Bound states of a waveguide link with two leads

· · · A · ·
← B · C · ·
· D E F · ↑
G H I J K L

A to L are unit squares. Each arrow continues its row or column to infinity. With hard walls, bound the eigenvalues λₙ of −∇² below the continuum.

Bounds are rounded outwards (lower ones down, upper ones up). Gaps and binding energies come from the printed numbers.

The leads are 1 wide, so the continuum's edge is π² = 9.869604. Hersch's method gives each shared border its own number p, and adds p∫ψ² over that border to the energy on one side and −p∫ψ² on the other, which changes nothing in total. Each piece then separates into intervals with these Robin coefficients at their ends (∞ at walls), and λ₁ is at least the lowest piece's level. The table gives each interval's two coefficients and its ground state, with rounded constants and coordinates measured within the piece, and adds up the exact levels, each rounded down.

piece | x ends: ground state | y ends: ground state | level ≥
A | (∞, ∞): sin(πx) | (−2.62, ∞): sinh(2.59(1−y)) | 9.86 − 6.72 = 3.14
B | (2.6, ∞): sin(2.40(1−x)) | (−1.75, ∞): sinh(1.62(1−y)) | 5.74 − 2.62 = 3.12
C | (∞, ∞): sin(πx) | (−2.6, 2.62): sinh(2.60(1−y) + 2.8) | 9.86 − 6.76 = 3.10
D | (∞, −0.13): sin(1.48x) | (−0.11, 1.75): sin(0.956(1−y) + 0.50) | 2.20 + 0.91 = 3.11
E | (0.13, 0.21): cos(0.574x − 0.22) | (0.16, ∞): sin(1.67(1−y)) | 0.32 + 2.77 = 3.09
F | (−0.21, ∞): sin(1.42(1−x)) | (−0.15, 2.6): sin(1.05(1−y) + 0.38) | 2.02 + 1.09 = 3.11
G | (∞, −2.62): sinh(2.59x) | (∞, ∞): sin(πy) | −6.72 + 9.86 = 3.14
H | (2.62, −0.52): sin(0.655x + 0.24) | (∞, 0.11): sin(1.64y) | 0.42 + 2.68 = 3.10
I | (0.52, 0.55): cos(0.990x − 0.48) | (∞, −0.16): sin(1.46y) | 0.98 + 2.13 = 3.11
J | (−0.55, 2.59): sin(0.602(1−x) + 0.23) | (∞, 0.15): sin(1.66y) | 0.36 + 2.75 = 3.11
K | (−2.59, 1.75): cosh(2.60(1−x) + 0.82) | (∞, ∞): sin(πy) | −6.74 + 9.86 = 3.12
L | (−1.75, ∞): sinh(1.62(1−x)) | (∞, 2.6): sin(2.40y) | −2.62 + 5.74 = 3.12

The leads at B and L, with p = −2.6, have π² − 2.6² ≥ 3.10. So λ₁ ≥ 3.09.

Cutting off a lead 1.5 widths down with a Robin wall of coefficient κ leaves a tail that costs at least its threshold minus κ². So λₙ is at least the smaller of that and the cut region's n-th level, which finite elements bound by Lehmann–Goerisch. The same functions, with tails that decay at the rate κ, give upper bounds. Binding is the edge minus the upper bound.

n | κ | lower | upper | binding/edge | gap/binding
1 | 2.565 | 3.28506 | 3.28508 | 66.7% | 0.00030%
2 | 1.997 | 5.88034 | 5.88038 | 40.4% | 0.0010%
3 | 0.9811 | 8.90640 | 8.90674 | 9.76% | 0.035%
4 | 0.8743 | 9.10456 | 9.10498 | 7.75% | 0.055%
5 | 0.2079 | 9.826239 | 9.826308 | 0.44% | 0.16%

Neumann cuts at the arrows' tails leave level 6 at or above 10.09, so exactly five levels lie below the edge. The maps give the trial probabilities in percent (uncertified), with the sign of ψ, or ± where both signs matter.

n = 1, with under 1% in the leads:
 ·  ·  · <1  ·  ·
 · <1  · <1  ·  ·
 · 12 28 11  ·  ·
<1 11 27 11 <1 <1

n = 2, with under 1% in the leads:
  ·   ·   ·  <1   ·   ·
  ·  +2   ·  −1   ·   ·
  · +21  ±8 −20   ·   ·
 +1 +19  ±7 −20  −1  <1

n = 3, with 16% in the leads:
  ·   ·   ·  <1   ·   ·
  · +34   ·  +2   ·   ·
  · +19  ±3  +5   ·   ·
 −1  −9 −10  ±1  <1  <1

n = 4, with 22% in the leads:
  ·   ·   ·  <1   ·   ·
  ·  +1   ·  −1   ·   ·
  ·  +1  −3  ±2   ·   ·
 <1  +2  <1  +7 +23 +38

n = 5, with 37% in the leads:
  ·   ·   ·  −1   ·   ·
  ·  +5   ·  −9   ·   ·
  ·  ±1  −8 −11   ·   ·
 <1  +1  +4 +16  ±2  −5